Exactly solvable pieces for the mixed-spin (1, 2) Heisenberg model on a modulated kagome lattice, J = (3/4, 2/3, 1, 1)

Spins 1 (A sites) and 2 (B sites) sit on an infinite kagome lattice with a periodic pattern of couplings. Its 2D cell has three sites (A1, A2, B), and B(0,−1) is B shifted by (0,−1) cells. Each cell's six bonds form four symmetry classes:
class 1, J₁ = 3/4: A1–A2 (making dimers)
class 2, J₂ = 2/3: A1–B, A2–B (making three-site paths)
class 3, J₃ = 1: A1–B(0,−1), A2–B(−1,0) (making three-site paths)
class 4, J₄ = 1: A1–A2(1,−1) (making dimers)
H = Σ J Sᵢ·Sⱼ counts each bond once, with ħ = 1. Bound the ground-state energy per site, e.

Decimal bounds are rounded outwards (lower ones down, upper ones up). Gaps and percentages come from the printed numbers.

Let cₖ be the mean of ⟨S·S⟩ over class k. The classes have 1/3, 2/3, 2/3 and 1/3 bonds per site, so e = (1/4)c₁ + (4/9)c₂ + (2/3)c₃ + (1/3)c₄. An operator inequality on a small piece, averaged over its symmetry copies, constrains c₁, c₂, c₃ and c₄ in any state. Minimizing e under such constraints gives a lower bound. A piece's sites are numbered as listed, and a sum of spins shares its letter with its quantum number.

Single bonds allow −2 ≤ c₁, c₄ ≤ 1 for spins 1 and 1 and −3 ≤ c₂, c₃ ≤ 2 for spins 1 and 2, so e ≥ −9/2, with the optimum c = (−2, −3, −3, −2).

Stars.
(a) On the two-arm star {A1, B, B(0,−1)}, K = S₂+S₃ and T = S₁+K give S₁·K = (1/2)T(T+1) − (1/2)K(K+1) − 1, with minimum −5 at (K, T) = (4, 3) (next −4 at (3, 2), then −3 at (2, 1)). Its bonds 1–2 (class 2) and 1–3 (class 3) give c₂ + c₃ ≥ −5, which the last optimum's −6 violates.
(b) On the two-arm star {A1, A2(1,−1), B(0,−1)}, K = S₂+S₃ and T = S₁+K give S₁·K = (1/2)T(T+1) − (1/2)K(K+1) − 1, with minimum −4 at (K, T) = (3, 2) (next −3 at (2, 1), then −2 at (1, 0)). Its bonds 1–3 (class 3) and 1–2 (class 4) give c₃ + c₄ ≥ −4, which the last optimum's −5 violates.
(c) On the three-arm star {A1, A2, B, B(0,−1)}, K = S₂+S₃+S₄ and T = S₁+K give S₁·K = (1/2)T(T+1) − (1/2)K(K+1) − 1, with minimum −6 at (K, T) = (5, 4) (next −5 at (4, 3), then −4 at (3, 2)). Its bonds 1–2 (class 1), 1–3 (class 2) and 1–4 (class 3) give c₁ + c₂ + c₃ ≥ −6, which the last optimum's −8 violates.
(d) The three-arm star {A1, A2(1,−1), B, B(0,−1)} has the levels of (c). Its bonds 1–3 (class 2), 1–4 (class 3) and 1–2 (class 4) give c₂ + c₃ + c₄ ≥ −6, which the last optimum's −8 violates.
By (a), (b), (c) and (d), e = (1/12)(c₂ + c₃) + (2/9)(c₃ + c₄) + (1/4)(c₁ + c₂ + c₃) + (1/9)(c₂ + c₃ + c₄) ≥ −5/12 − 8/9 − 3/2 − 2/3 = −125/36, now at c = (−1, −2, −3, −1).

Simplices.
(e) On the triangle {A1, A2(1,−1), B(0,−1)}, T = S₁+S₂+S₃ gives S₁·S₂ + S₁·S₃ + S₂·S₃ = (1/2)T(T+1) − 5, with minimum −5 at T = 0 (next −4 at 1, then −2 at 2). Its bonds 1–3, 2–3 (class 3) and 1–2 (class 4) give 2c₃ + c₄ ≥ −5, which the last optimum's −7 violates.
(f) The triangle {A1, A2, B} has the levels of (e). Its bonds 1–2 (class 1) and 1–3, 2–3 (class 2) give c₁ + 2c₂ ≥ −5, which the last optimum's −5 just meets.
By c₁ ≥ −2, (e) and (f), e = (1/36)c₁ + (1/3)(2c₃ + c₄) + (2/9)(c₁ + 2c₂) ≥ −1/18 − 5/3 − 10/9 = −17/6, now at c = (−2, −3/2, −2, −1).

Pieces with weighted inner bonds.
(g) On the triangle {B, A1(0,1), A2(1,0)}, K = S₂+S₃ and T = S₁+K give 2S₁·K + 3S₂·S₃ = T(T+1) + (1/2)K(K+1) − 12, with minimum −9 at (K, T) = (1, 1) and (2, 0) (next −7 at (2, 1), then −6 at (0, 2)). Its bonds 1–2, 1–3 (class 3) and 2–3 (class 4), counted with their weights, give 4c₃ + 3c₄ ≥ −9, which the last optimum's −11 violates.
(h) On the tailed triangle {A1, B(0,−1), A2, B}, K = S₃+S₄, L = S₂+K and T = S₁+L give 2S₁·L + S₃·S₄ = T(T+1) − L(L+1) + (1/2)K(K+1) − 6, with minimum −11 at (K, L, T) = (1, 3, 2) and (2, 4, 3) (next −10 at (3, 5, 4)). Its bonds 1–3 (class 1), 1–4, 3–4 (class 2) and 1–2 (class 3), counted with their weights, give 2c₁ + 3c₂ + 2c₃ ≥ −11, which the last optimum's −25/2 violates.
(i) On the bow tie {B, A1, A2, A1(0,1), A2(1,0)}, K = S₂+S₃, L = S₄+S₅, M = K+L and T = S₁+M give S₁·M + S₄·S₅ + S₂·S₃ = (1/2)T(T+1) − (1/2)M(M+1) + (1/2)L(L+1) + (1/2)K(K+1) − 7, with minimum −8 at (K, L, M, T) = (1, 1, 2, 0), (1, 2, 3, 1) and (2, 2, 4, 2) (next −7 at (0, 2, 2, 0) and (1, 1, 2, 1)), up to swapping like groups of sites. Its bonds 2–3 (class 1), 1–2, 1–3 (class 2), 1–4, 1–5 (class 3) and 4–5 (class 4) give c₁ + 2c₂ + 2c₃ + c₄ ≥ −8, which the last optimum's −10 violates.
By c₃ ≥ −3, (g), (h) and (i), e = (1/54)c₃ + (7/108)(4c₃ + 3c₄) + (1/18)(2c₁ + 3c₂ + 2c₃) + (5/36)(c₁ + 2c₂ + 2c₃ + c₄) ≥ −1/18 − 7/12 − 11/18 − 10/9 = −85/36, now at c = (−1, −1, −3, 1).

Trial states give upper bounds.
Point the spins in a plane, with A1 at 0°, A2 at 60°, B at 210°, and turn them by 330° and 30° per cell along the two axes. Then c₁ = cos 60°, c₂ = 2cos 150°, c₃ = 2cos 180° and c₄ = cos 0°, so e ≤ −1.6448.
Put B down and A1 and A2 up in every cell. Then 0 of 1, 2 of 2, 2 of 2 and 0 of 1 bonds are antiparallel, so c = (1, −2, −2, 1) and e ≤ −59/36 < −1.6388.
On each antiparallel bond, with i up and j down, now apply exp(−2iθ SˣᵢSʸⱼ), and write s = sin θ, u = cos θ. These gates commute, and a partner of spin S shortens a site's mean spin by u^(2S). Summing 2S over a site's partners gives m = 8. With g = uᵐ⁻¹, a gated bond's ⟨S·S⟩ is multiplied by gᵢgⱼ + s(gᵢ + gⱼ), and any other's by u^(2S) for each partner that its ends don't share:
  c₁ = u⁸
  c₂ = −2u¹⁴ − 4su⁷
  c₃ = −2u¹⁴ − 4su⁷
  c₄ = u⁸
At s = 0.15, c ≈ (0.91299, −2.25955, −2.25955, 0.91299) and e ≤ −1.9780.
Or isolate the triangle {A1, A2(1,−1), B(0,−1)}, repeated in every cell. Rotation-averaged ground states make all other bonds vanish. On {A1, A2(1,−1), B(0,−1)}, the levels are those of (e). So e ≤ (−5)/3 = −5/3 < −1.6666.

Each row keeps the pieces above it, except in the last column. Gaps run from the exact fractions above to the −1.9780 of the gated state, relative to its magnitude.
pieces added | inequalities kept for these pieces (the strongest for each left side) | e ≥ | gap | e ≥ from these and single bonds
single bonds | 8 | −4.5000 | 128% | −4.5000
stars | 15 | −3.4723 | 76% | −3.4723
simplices | 2 | −2.8334 | 43% | −2.8334
pieces with weighted inner bonds | 72 | −2.3612 | 19% | −2.3612
Of the inequalities kept in all rows together, 80 aren't printed above, as no bound in the table needs them.

So −2.3612 ≤ e ≤ −1.9780. The gated state leaves slack 0.7405 in c₃ ≥ −3, 2.7008 in (g), 1.5282 in (h) and 0.7878 in (i). Multiplied by 1/54, 7/108, 1/18 and 5/36, that is 4%, 46%, 22% and 29% of the gap of 0.3832 (101% in all, owing to rounding). With e ≤ −1.9780, the inequalities above force c₂ ≤ 0.425; c₃ ≤ −0.217.

Varying J₁ alone also uses:
  c₁ + c₃ ≥ −4, from equal weights on the two-arm star {A1, A2, B(0,−1)}
  3c₁ + 2c₂ ≥ −6, from weights 3 (2–3) and 1 (1–2, 1–3) on the triangle {B, A1, A2}
  2c₁ + 3c₃ + 2c₄ ≥ −9, from weights 2 (1–2, 1–3, 1–4) and 1 (3–4) on the tailed triangle {A1, A2, A2(1,−1), B(0,−1)}
  2c₁ + 2c₂ + 2c₃ + c₄ ≥ −9, from weights 2 (4–5) and 1 (1–2, 1–3, 1–4, 1–5, 2–3) on the bow tie {B, A1(0,1), A2(1,0), A1, A2}
The bound is then a broken line:
J₁ | optimal c | e ≥
0 to 2/3 | (1, −2, −3, 1) | −23/9 + (1/3)J₁
2/3 to 11/6 | (−1, −1, −3, 1) | −19/9 − (1/3)J₁
11/6 to 2 | (−7/5, −9/10, −13/5, 4/5) | −28/15 − (7/15)J₁